Two electrons in an elliptic quantum dot

Two electrons in a trap with frequencies 1 and 1.2 have the relative Hamiltonian H = p² + ¼[x² + 1.44y²] + λ/r on ℝ², in oscillator units, with λ = 9. E₁ ≤ E₂ ≤ … are its singlet levels that are odd in x and odd in y.

Bounds, including ρ, are rounded outwards (lower ones down, upper ones up). Gaps come from the printed numbers.

At λ = 0, the levels (i + ½) + 1.2(j + ½), with i odd and j odd, begin with 3.3 at (1, 1), 5.3 at (3, 1), 5.7 at (1, 3), 7.3 at (5, 1), 7.7 at (3, 3), 8.1 at (1, 5), 9.3 at (7, 1) and 9.7 at (5, 3). The tangent 9/r ≥ 13.5/2.97 − 4.5r²/2.97³ takes 0.6871 off each squared trap frequency, leaving modes 0.5594 and 0.8677. So E₁ ≥ 6.686 from 4.5455 + 1.5 × 0.5594 + 1.5 × 0.8677 and E₂ ≥ 7.804 from 4.5455 + 3.5 × 0.5594 + 1.5 × 0.8677.

Trial functions are rᵏ sin lθ exp(−0.275r²), with θ the angle from the x axis and |l| ≤ k ≤ D. H sends rᵏ to (l² − k²)rᵏ⁻² + λrᵏ⁻¹ + (1.1k + 1.1)rᵏ + (0.0575 − 0.11 cos²θ)rᵏ⁺², and between l = 2, 4 and 6, cos²θ has diagonal 1/2, 1/2, 1/2 and couplings 1/4 and 1/4.

Levels rise with λ, and if Eₙ₊₁ ≥ ρ, a state with mean η < ρ and variance σ² proves Eₙ ≥ η − σ²/(ρ − η). So start from E₈ ≥ 9.7, and raise λ while the Ritz value of E₇ (D = 28) stays under that.
λ | Ritz values just below η | η − σ²/(ρ − η) | from here on
1 | 6.11, 7.65, 8.04, 8.46 | 9.61704 − (6.49×10⁻²²)/(9.7 − 9.61704) | E₇ ≥ 9.617
4 | 6.79, 7.29, 8.62, 9.03 | 9.5421 − (1.5×10⁻²⁵)/(9.617 − 9.5421) | E₆ ≥ 9.542
5.5 | 5.72, 7.30, 7.86, 9.08 | 9.5059 − (1.3×10⁻²⁴)/(9.542 − 9.5059) | E₅ ≥ 9.505
6.75 | 6.21, 7.71, 8.32 | 9.4481 − (1.8×10⁻²³)/(9.505 − 9.4481) | E₄ ≥ 9.448

At λ = 9, take ρ = 9.448. On the lowest three Ritz vectors, each negative eigenvalue μ of H − ρ against (H − ρ)² gives one of Lehmann's lower bounds ρ + 1/μ, from E₃ down. E₁'s gap is relative to its Coulomb shift 3.75.
D | functions | E₃ | E₂ | E₁ | σ² for E₁ | gap | time
4 | 4 | [7.74, 9.40] | [7.01, 8.78] | [−22.15, 7.07] | 0.061 | 779% | 8 ms
6 | 9 | [8.99, 9.14] | [8.402, 8.454] | [7.04609, 7.04664] | 0.0012 | 0.015% | 8 ms
8 | 16 | [9.1210, 9.1235] | [8.4397, 8.4411] | [7.0464021, 7.0464078] | 1.4×10⁻⁵ | 0.00015% | 10 ms
12 | 36 | [9.12333694, 9.12333716] | [8.44080123, 8.44080139] | [7.046405880, 7.046405882] | 6.5×10⁻¹⁰ | 5.3×10⁻⁸% | 20 ms
For E₁ alone, ρ = 7.804 would have served too. E₁'s trial state has weights 0.9648, 0.0347, 0.0004 in l = 2, 4, 6, and under 0.0001 in each other l.